Casimir inequalities for a spin-(½, ½, 3/2, ½, 1) Heisenberg strip with five sites, two squares and one pendant spin per cell

Each cell n ∈ ℤ has spins aₙ, bₙ, cₙ, dₙ and fₙ of lengths ½, ½, 3/2, ½ and 1 (ħ = 1), and

H = Σₙ [aₙ·bₙ + aₙ·cₙ + cₙ·aₙ₊₁ + aₙ·dₙ + dₙ·aₙ₊₁ + cₙ·fₙ + fₙ·cₙ₊₁].

Bound the ground-state energy per cell, e, in exact rationals by adding angular momenta.

Bounds and percentage ranges are rounded outwards (lower ends down, upper ends up), but a fraction's decimal after ≈ is rounded to the nearest. The gap and percentages come from the printed bounds.

Averaged over n, let x = ⟨aₙ·bₙ⟩, y = ⟨aₙ·cₙ + cₙ·aₙ₊₁⟩/2, z = ⟨aₙ·dₙ + dₙ·aₙ₊₁⟩/2 and u = ⟨cₙ·fₙ + fₙ·cₙ₊₁⟩/2, so that e = x + 2y + 2z + 2u. A block here is two groups of spins, with one coupling inside each and one between them. The pairs in a group of total length A add up to [A(A + 1) − Σs(s + 1)]/2, and groups of lengths A ≥ B have a scalar product in [−B(A + 1), AB]. A block's lowest level, averaged over its images under the lattice's symmetries, is a linear inequality on the means, and a linear program combines these.

Single bonds give x ≥ −3/4, y ≥ −5/4, z ≥ −3/4 and u ≥ −5/2, so e ≥ −3/4 − 5/2 − 3/2 − 5 = −39/4 = −9.75.

Blocks of three spins:
- a₁·(b₁ + c₁) ≥ −½×(2 + 1), so x + y ≥ −3/2 (the last optimum had −2).
- a₂·(c₁ + c₂) ≥ −½×(3 + 1), so y ≥ −1 (was −5/4).
- d₁·(a₁ + a₂) ≥ −½×(1 + 1), so z ≥ −1/2 (was −3/4).
- f₁·(c₁ + c₂) ≥ −1×(3 + 1), so u ≥ −2 (was −5/2).
Then e = (x + y) + y + 2z + 2u ≥ −3/2 − 1 − 1 − 4 = −15/2 = −7.5. An optimal point is x = −1/2, y = −1, z = −1/2, u = −2.

Blocks of four spins:
- a₂·(c₁ + b₂ + c₂) ≥ −½×(7/2 + 1), so x + 2y ≥ −9/4 (was −5/2).
- a₂·(d₁ + b₂ + d₂) ≥ −½×(3/2 + 1), so x + 2z ≥ −5/4 (was −3/2).
- a₂·(c₁ + d₁ + c₂) ≥ −½×(7/2 + 1), so 2y + z ≥ −9/4 (was −5/2).
Then e = (1/3)(x + 2y) + (2/3)(x + 2z) + (2/3)(2y + z) + 2u ≥ −3/4 − 5/6 − 3/2 − 4 = −85/12 ≈ −7.0833. An optimal point is x = −5/12, y = −11/12, z = −5/12, u = −2.

Blocks of five spins:
- a₂·(c₁ + d₁ + b₂ + c₂) ≥ −½×(4 + 1), so x + 2y + z ≥ −5/2 (was −8/3).
- a₂·(d₁ + b₂ + c₂ + d₂) ≥ −½×(3 + 1), so x + y + 2z ≥ −2 (was −13/6).
- a₂·(c₁ + d₁ + c₂ + d₂) ≥ −½×(4 + 1), so y + z ≥ −5/4 (was −4/3).
Then e = (1/2)(x + 2y + z) + (1/2)(x + y + 2z) + (1/2)(y + z) + 2u ≥ −5/4 − 1 − 5/8 − 4 = −55/8 = −6.875. An optimal point is x = −3/8, y = −7/8, z = −3/8, u = −2.

Blocks of six spins:
- a₂·(c₁ + d₁ + b₂ + c₂ + d₂) ≥ −½×(9/2 + 1), so x + 2y + 2z ≥ −11/4 (was −23/8).
Then e = (x + 2y + 2z) + 2u ≥ −11/4 − 4 = −27/4 = −6.75. An optimal point is x = −3/4, y = −3/4, z = −1/4, u = −2.

All two-group blocks of up to six among seven consecutive spins (ordered a₁, b₁, c₁, d₁, f₁, a₂, …), with 21 unknowns, stay at −27/4.

From above, take products of blocks in which two groups at full length are coupled to their least total spin. The projection theorem gives the moments, and a bond between blocks has their product. Periods of 1 and 2 cells were searched.
- Single spins, repeated every cell: point a₁, f₁ up and b₁, c₁, d₁ down. Then x = −1/4, y = −3/4, z = −1/4 and u = −3/2, so e ≤ −21/4 = −5.25.
- Pairs: nothing lower was found.
- Up to five spins, repeated every two cells: couple c₁ + b₂ + c₂ (spin 7/2) with f₁ + a₂ (spin 3/2) to total spin 2, pointing down, so that, for example, ⟨f₁·b₂⟩ = −9/14, ⟨a₂·b₂⟩ = −9/28, ⟨c₁·f₁⟩ = −27/14, ⟨c₁·a₂⟩ = −27/28, ⟨bᶻ₂⟩ = −3/7, ⟨cᶻ₁⟩ = −9/7, ⟨fᶻ₁⟩ = 2/3 and ⟨aᶻ₂⟩ = 1/3; point a₁, f₂ up and b₁, d₁, d₂ down. Then x = (−1/4 − 9/28)/2 = −2/7, y = (−2×9/14 − 2×27/28)/4 = −45/56, z = (−2×1/6 − 2×1/4)/4 = −5/24 and u = (−2×27/14 − 2×9/7)/4 = −45/28, so e ≤ −116/21 ≈ −5.5238.

Numerically, locally translation-invariant density matrices on 9 spins certify e ≥ −6.622 (3 s for the best cluster tried), and a matrix-product state of bond dimension 32 certifies e ≤ −6.412 (0.8 s). The gap between the rational bounds −27/4 and −116/21 is 1.23, about 19% of |e| ≈ 6.412. By the numerical bounds, the rational lower bound's own error is 10 to 28% of that gap.

The matrix-product state has x = −0.317, y = −0.843, z = −0.312 and u = −1.893 (uncertified). Its excess over −27/4, which includes its own error, is the sum of each inequality's slack times its multiplier:

inequality | slack | multiplier | product
x + 2y + 2z ≥ −11/4 | 0.123 | 1 | 0.123
u ≥ −2 | 0.107 | 2 | 0.214

These products, from the rounded means, add up to 0.337.